From D towards DQG, one inequality at a time: H₂Se⁺, (7e, 6o)

The model geometry is C2v, with these bond lengths in Å: each Se–H 1.49. Angle: H1–Se–H2 92°. H is the Coulomb Hamiltonian of 7 electrons in the 6 natural orbitals of a ²B₁ CASSCF/cc-pVTZ solution, with 14 inner orbitals (7 a₁, 1 a₂, 3 b₁, 3 b₂) kept full. This finite model is defined by its integrals in double precision, and its lower bounds say nothing about the continuum.

Orbitals (C2v labels; main atomic weights):
1 (a₁): Se 4s
2 (a₁): σ(Se–H); Se 4p 66%, H 1s 32%
3 (b₂): σ(Se–H); Se 4p 53%, H 1s 44%
4 (b₁): Se 4pπ
5 (b₂): σ*(Se–H); H 1s 51%, Se 4p 45%
6 (a₁): σ*(Se–H); H 1s 51%, Se 4p 29%

The determinant Φ with occupations |222100⟩ and unpaired spins up lies at −2400.7209 hartree. E is H's lowest doublet eigenvalue, in millihartree (mEh) from there, and −E will be called the correlation energy. Starting from the D lower bound, how much does each short violated inequality of type Q or G buy?

Energy bounds are rounded outwards (lower ones down, upper ones up). The gaps and percentages that follow come from the printed numbers.

⟨H⟩ is linear in the one- and two-electron density matrices (the moments), so its minimum under conditions that every state obeys is a lower bound, here certified in interval arithmetic. The minimizing moments are called the optimum. With annihilators a, occupations n = a†a and their total N, ⟨B†B⟩ ≥ 0 for any linear combination B of monomials aa (D), a†a† (Q) or a†a (G). With S_z = S = 1/2, the sum rules are ⟨X(N↑ − 4)⟩ = ⟨X(N↓ − 3)⟩ = ⟨XS₊⟩ = 0 for X = 1 or a†a.

Full CI (49 ²B₁ functions) gives a state Ψ with the leading weights |222100⟩ 0.963, |211111⟩ 0.013, |220120⟩ 0.0070, |202120⟩ 0.0036, |202102⟩ 0.0032, |220102⟩ 0.0028 and occupations 1.994, 1.972, 1.965, 1.000, 0.039, 0.030. Ψ proves E ≤ −41.28 and is numerically exact, so a lower bound's gap to that is its own slack. D gives E ≥ −2448.4, a gap of 5831% of the correlation energy, and DQG gives E ≥ −43.84 (6.2%, in 0.3 s). Each step below finds a few monomials that expose a violation in the last optimum, imposes the condition on all their combinations (a small block of its matrix), and minimizes again. Progress is given as a share of the way from D to DQG. Moments are uncertified, and those of the D optimum include the occupations 2.873, 0.749, 3.154, 0.032, 0.117, 0.076.

Step 1. The optimum violates G on orbitals 1 [Se 4s] and 3 [σ(Se–H)]. For B = a†₃↑a₁↑, B†B = n₁↑(1−n₃↑) = n₁↑ − n₁↑n₃↑ has the mean 0.017 in Ψ, but −2.940 in that optimum. Then E ≥ −2289.6, up by 158.8, and 6.6% of the way.

Step 2. The optimum violates G on orbitals 1 [Se 4s] and 2 [σ(Se–H)]. For B = a†₁↑a₂↑, B†B = (1−n₁↑)n₂↑ = n₂↑ − n₁↑n₂↑ has the mean 0.002 in Ψ, but −2.104 in that optimum. Then E ≥ −2045.9, up by 243.7, and 17% of the way.

Step 3. The optimum violates G on orbitals 1 [Se 4s] and 2, 3 [σ(Se–H)]. Take B₁ = a†₃↓a₂↑ and B₂ = a†₁↓a₃↑.
rounded mean of | Ψ | after step 2
B₁†B₁ = n₂↑(1−n₃↓) = n₂↑ − n₂↑n₃↓ | 0.012 | 0.219
B₂†B₂ = (1−n₁↓)n₃↑ = n₃↑ − n₁↓n₃↑ | 0.004 | 0.052
B₁†B₂ = a†₂↑a₃↓a†₁↓a₃↑ = a†₁↓a†₂↑a₃↓a₃↑ | 0.001 | 1.995
In the last column the cross term's size exceeds the Cauchy–Schwarz limit √(0.219×0.052) = 0.107. For B = B₁ − B₂, ⟨B†B⟩ = 0.219 + 0.052 − 2×1.995 = −3.719, against 0.014 in Ψ. Then E ≥ −1955.3, up by 90.6, and 21% of the way.

Step 4. The optimum violates G on orbitals 1 [Se 4s] and 3 [σ(Se–H)]. Take B₁ = a†₃↑a₁↑ and B₂ = a†₁↓a₃↓.
rounded mean of | Ψ | after step 3
B₁†B₁ = n₁↑(1−n₃↑) = n₁↑ − n₁↑n₃↑ | 0.017 | 0.000
B₂†B₂ = (1−n₁↓)n₃↓ = n₃↓ − n₁↓n₃↓ | 0.004 | −0.599
B₁†B₂ = a†₁↑a₃↑a†₁↓a₃↓ = a†₁↑a†₁↓a₃↓a₃↑ | 0.003 | −1.692
The last column's −0.599 for B₂ is already impossible, and the cross term makes it worse. For B = B₁ + B₂, ⟨B†B⟩ = 0.000 − 0.599 − 2×1.692 = −3.983, against 0.027 in Ψ. Then E ≥ −1786.2, up by 169.1, and 28% of the way.

Step 5. The optimum violates G on orbitals 1 [Se 4s] and 2 [σ(Se–H)]. Take B₁ = a†₂↑a₁↓ and B₂ = a†₁↑a₂↓.
rounded mean of | Ψ | after step 4
B₁†B₁ = n₁↓(1−n₂↑) = n₁↓ − n₁↓n₂↑ | 0.014 | 0.066
B₂†B₂ = (1−n₁↑)n₂↓ = n₂↓ − n₁↑n₂↓ | 0.001 | −0.243
B₁†B₂ = a†₁↓a₂↑a†₁↑a₂↓ = −a†₁↑a†₁↓a₂↓a₂↑ | −0.003 | 1.366
The last column's −0.243 for B₂ is already impossible, and the cross term makes it worse. For B = B₁ − B₂, ⟨B†B⟩ = 0.066 − 0.243 − 2×1.366 = −2.909, against 0.021 in Ψ. Then E ≥ −1677.8, up by 108.4, and 32% of the way.

Step 6. The optimum violates G on orbitals 1 [Se 4s] and 2, 3 [σ(Se–H)]. Take B₁ = a†₁↑a₃↑ and B₂ = a†₂↑a₃↑.
rounded mean of | Ψ | after step 5
B₁†B₁ = (1−n₁↑)n₃↑ = n₃↑ − n₁↑n₃↑ | 0.002 | −0.377
B₂†B₂ = (1−n₂↑)n₃↑ = n₃↑ − n₂↑n₃↑ | 0.014 | −0.383
B₁†B₂ = −n₃↑a†₂↑a₁↑ | −0.001 | −1.379
The last column's −0.383 for B₂ is already impossible, and the cross term makes it worse. For B = B₁ + B₂, ⟨B†B⟩ = −0.377 − 0.383 − 2×1.379 = −3.518, against 0.014 in Ψ. Then E ≥ −1509.0, up by 168.8, and 39% of the way.

Step 7. The optimum violates G on orbitals 1 [Se 4s] and 4 [Se 4pπ]. For B = a†₁↑a₄↑, B†B = (1−n₁↑)n₄↑ = n₄↑ − n₁↑n₄↑ has the mean 0.002 in Ψ, but −1.030 in that optimum. Then E ≥ −1449.4, up by 59.6, and 42% of the way.

Step 8. The optimum violates G on orbitals 1 [Se 4s], 2, 3 [σ(Se–H)] and 5 [σ*(Se–H)]. Take B₁ = a†₁↑a₅↑ and B₂ = a†₃↑a₂↑.
rounded mean of | Ψ | after step 7
B₁†B₁ = (1−n₁↑)n₅↑ = n₅↑ − n₁↑n₅↑ | 0.001 | −0.102
B₂†B₂ = n₂↑(1−n₃↑) = n₂↑ − n₂↑n₃↑ | 0.017 | −0.253
B₁†B₂ = a†₅↑a₁↑a†₃↑a₂↑ = −a†₃↑a†₅↑a₂↑a₁↑ | 0.000 | 0.846
The last column's −0.253 for B₂ is already impossible, and the cross term makes it worse. For B = B₁ − B₂, ⟨B†B⟩ = −0.102 − 0.253 − 2×0.846 = −2.047, against 0.018 in Ψ. Then E ≥ −1370.6, up by 78.8, and 45% of the way.

Step 9. The optimum violates G on orbitals 1 [Se 4s] and 2 [σ(Se–H)]. For B = a†₁↓a₂↓, B†B = (1−n₁↓)n₂↓ = n₂↓ − n₁↓n₂↓ has the mean 0.004 in Ψ, but −0.657 in that optimum. Then E ≥ −1332.2, up by 38.4, and 46% of the way.

Step 10. The optimum violates G on orbitals 2, 3 [σ(Se–H)]. Take B₁ = a†₃↓a₂↓ and B₂ = a†₂↑a₃↑.
rounded mean of | Ψ | after step 9
B₁†B₁ = n₂↓(1−n₃↓) = n₂↓ − n₂↓n₃↓ | 0.018 | 0.038
B₂†B₂ = (1−n₂↑)n₃↑ = n₃↑ − n₂↑n₃↑ | 0.014 | 0.000
B₁†B₂ = a†₂↓a₃↓a†₂↑a₃↑ = a†₂↑a†₂↓a₃↓a₃↑ | 0.008 | −1.177
In the last column B₂ has a mean square of about zero, which by Cauchy–Schwarz leaves no room for such a cross term. For B = B₁ + B₂, ⟨B†B⟩ = 0.038 + 0.000 − 2×1.177 = −2.316, against 0.048 in Ψ. Then E ≥ −1258.5, up by 73.7, and 49% of the way.

Some later steps, taken in the same way:
step | type | the block's lowest eigenvalue | E ≥ | of the way | gap over −E
15 | Q | −0.76 | −997.9 | 60% | 2317%
20 | G | −0.72 | −853.6 | 66% | 1968%
30 | Q | −0.42 | −696.7 | 73% | 1588%
40 | Q | −0.32 | −584.1 | 78% | 1315%

At step 10, withdrawing the block of step 1, 2, 3, 4, 5, 6, 7, 8, 9 or 10 would cost under 0.1, 293.2, 33.8, 234.5, 63.2, 115.0, 100.1, 84.9, 101.3 or 73.7 mEh. After step 40, the whole matrices still have an eigenvalue of −0.67 in Q and −1.4 in G.